Six spin-polarized electrons on Haldane's sphere at 2l = 9 with Coulomb repulsion

N = 6 spin-polarized electrons share the 10 orbitals of one Landau level on a sphere, a finite shell with l = 9/2. That is the value 2l = (3/2) N of the conjugate Laughlin ν = 2/3 state. With n_m the number of pairs of angular momentum 2l − m (m odd), and Haldane's pseudopotentials V_m as coefficients,
H = 0.5013 n₁ + 0.332 n₃ + 0.2792 n₅ + 0.2563 n₇ + 0.2481 n₉.
These are the rounded values for 1/r (in units of e²/εℓ) in the n = 0 Landau level, with r the chord in magnetic lengths ℓ and radius √(9/2). There is no neutralizing background. Bound the ground-state energy E.

Bounds are rounded outwards (lower ones down, upper ones up), and the certificate's constant down. Gaps come from the printed numbers.

The 5 numbers n_m ≥ 0 sum to 15. Spread evenly over the pair states they give 5.6268, the mean energy of all 210 states. The occupations 1100011110 of the L_z orbitals give E ≤ 5.4093. An unrestricted determinant (30 ms) gives E ≤ 5.3689. The best vector in 18 occupation states (5 ms) gives E ≤ 5.2471. Gaps to the best upper bound are given as shares of the 0.3797 gained below that mean.

Minimizing ⟨H⟩ over mean n_m, under conditions that every state obeys, bounds E from below. The rank-k density multipole has the square G_k = 6 + 2 Σ R_k(m) n_m ≥ 0, where the 6j symbol in R_k(m) = 10(−1)^m{9/2 9/2 9−m; 9/2 9/2 k} makes it a polynomial in x = (9 − m)(10 − m)/49.5 − 1: R₁ = x, R₂ = (99 x² + 2 x − 33)/64. The four holes form h_m = n_m − (1/5) w_m ≥ 0 pairs in a channel of w_m states, so n₁ ≥ 17/5, n₃ ≥ 13/5, n₅ ≥ 9/5 and so on.
With G₁ alone, the minimum 4.8936 has n₃ = 147/11 and n₅ = 18/11, where R₁ ≈ −0.152, −0.596 and G₁ = 0. Dually, with rounded multipliers, every V_m ≥ 0.3500 + 0.1188 R₁, and Σ R_k n_m ≥ −3, so E ≥ 15·0.3500 − 3·0.1188 ≥ 4.8936.
With G₁ and G₂ alone, the minimum 5.1487 has n₁ = 2.2, n₃ = 363/35 and n₉ = 17/7, where R₂ ≈ −0.182, −0.485, 1.000 and G₁ = G₂ = 0. Dually, again with rounded multipliers, every V_m ≥ 0.4071 + 0.2392 R₁ + 0.0802 R₂, so E ≥ 15·0.4071 − 3·0.3194 ≥ 5.1483.
With G₁, …, G₅ alone, the minimum 5.1566 has n₁ = 104/45, n₃ = 451/45, n₇ = 10/9 and n₉ = 14/9, where R₅ ≈ −0.238, −0.121, 0.288, −1.000 and G₁ = G₂ = G₅ = 0.
With G₁, …, G₆ alone, the minimum 5.1624 has n₁ ≈ 2.40, n₃ ≈ 9.64, n₅ ≈ 0.553, n₇ = 15/17 and n₉ ≈ 1.53, where R₆ ≈ −0.087, −0.425, 0.382, −0.485, 1.000 and G₁ = G₂ = G₅ = G₆ = 0.
Each row gives the bound, and the multipole that its minimum violates most, both from unrounded n_m.
conditions | E ≥ | gap | worst multipole | time
G_k, k ≤ 1 | 4.8936 | 93% | G₂ = −6.9 | <1 ms
G_k, k ≤ 2 | 5.1487 | 26% | G₇ = −4.9 | <1 ms
G_k, k ≤ 3 | 5.1487 | 26% | G₇ = −4.9 | <1 ms
G_k, k ≤ 4 | 5.1487 | 26% | G₇ = −4.9 | <1 ms
G_k, k ≤ 5 | 5.1566 | 24% | G₇ = −1.9 | <1 ms
G_k, k ≤ 6 | 5.1624 | 22% | G₇ = −2.1 | <1 ms
G_k, k ≤ 8 | 5.1844 | 17% | all ≥ 0 | <1 ms
all G_k, holes | 5.2385 | 2.3% | all ≥ 0 | <1 ms
Onsager's choice, subtracting the potential's own multipole expansion, gives 4.4715 (gap 204%).

A rounded certificate for the full linear program subtracts
0.0594 G₁ + 0.0973 h₁ + 0.0107 h₇ + 0.0169 h₉
from H, leaving the constant −0.011500 and pair energies ≥ 0.350000. So E ≥ 15·0.350000 − 0.011500 ≥ 5.2385. The best trial state's excess of 0.0086 over that sits, by unrounded values, in h₇ (54%), h₉ (37%) and h₁ (9%).

For cubic O, O†O + OO† has no three-body part, so it constrains the n_m too. Its positivity for O = a†a†a† (T1: 9 blocks up to 2×2, 10 ms) gives 5.2422 (gap 1.3%). Adding O = a†a†a (T2: 13 blocks up to 5×5, 20 ms) gives 5.2455 (gap 0.42%). In all, 5.2455 ≤ E ≤ 5.2471, with the lower bound from the run with T2, whose own certificate isn't printed.

The mean n_m at each optimum, and the structure factor from all the unrounded n_m (uncertified):
m | x | spread evenly | linear program | + T1, T2 | best trial
1 | 0.45 | 5.67 | 3.40 | 3.40 | 3.41
3 | −0.15 | 4.33 | 6.15 | 6.55 | 6.57
5 | −0.60 | 3.00 | 4.25 | 3.28 | 3.20
7 | −0.88 | 1.67 | 1.00 | 1.42 | 1.43
9 | −1.00 | 0.33 | 0.20 | 0.35 | 0.39
G_k/6 for k = 1, …, 9, linear program: 0, 0.11, 1.22, 0.78, 0.54, 0.48, 0.12, 0.21, 0.55.
+ T1, T2: 0.00, 0.18, 1.01, 1.02, 0.51, 0.28, 0.18, 0.36, 0.46.
Best trial: 0.00, 0.19, 0.99, 1.04, 0.49, 0.27, 0.17, 0.38, 0.45.

Adding ⟨H⟩ ≤ 5.2471 and extremizing each quantity proves that every ground state has 3.40 ≤ ⟨n₁⟩ ≤ 3.43, 6.42 ≤ ⟨n₃⟩ ≤ 6.64, 5.77 ≤ ⟨G₄⟩ ≤ 6.49 and G₁ ≤ 0.0202. As L(L + 1) = 24.75 G₁, its angular momentum is L = 0, out of a possible 12.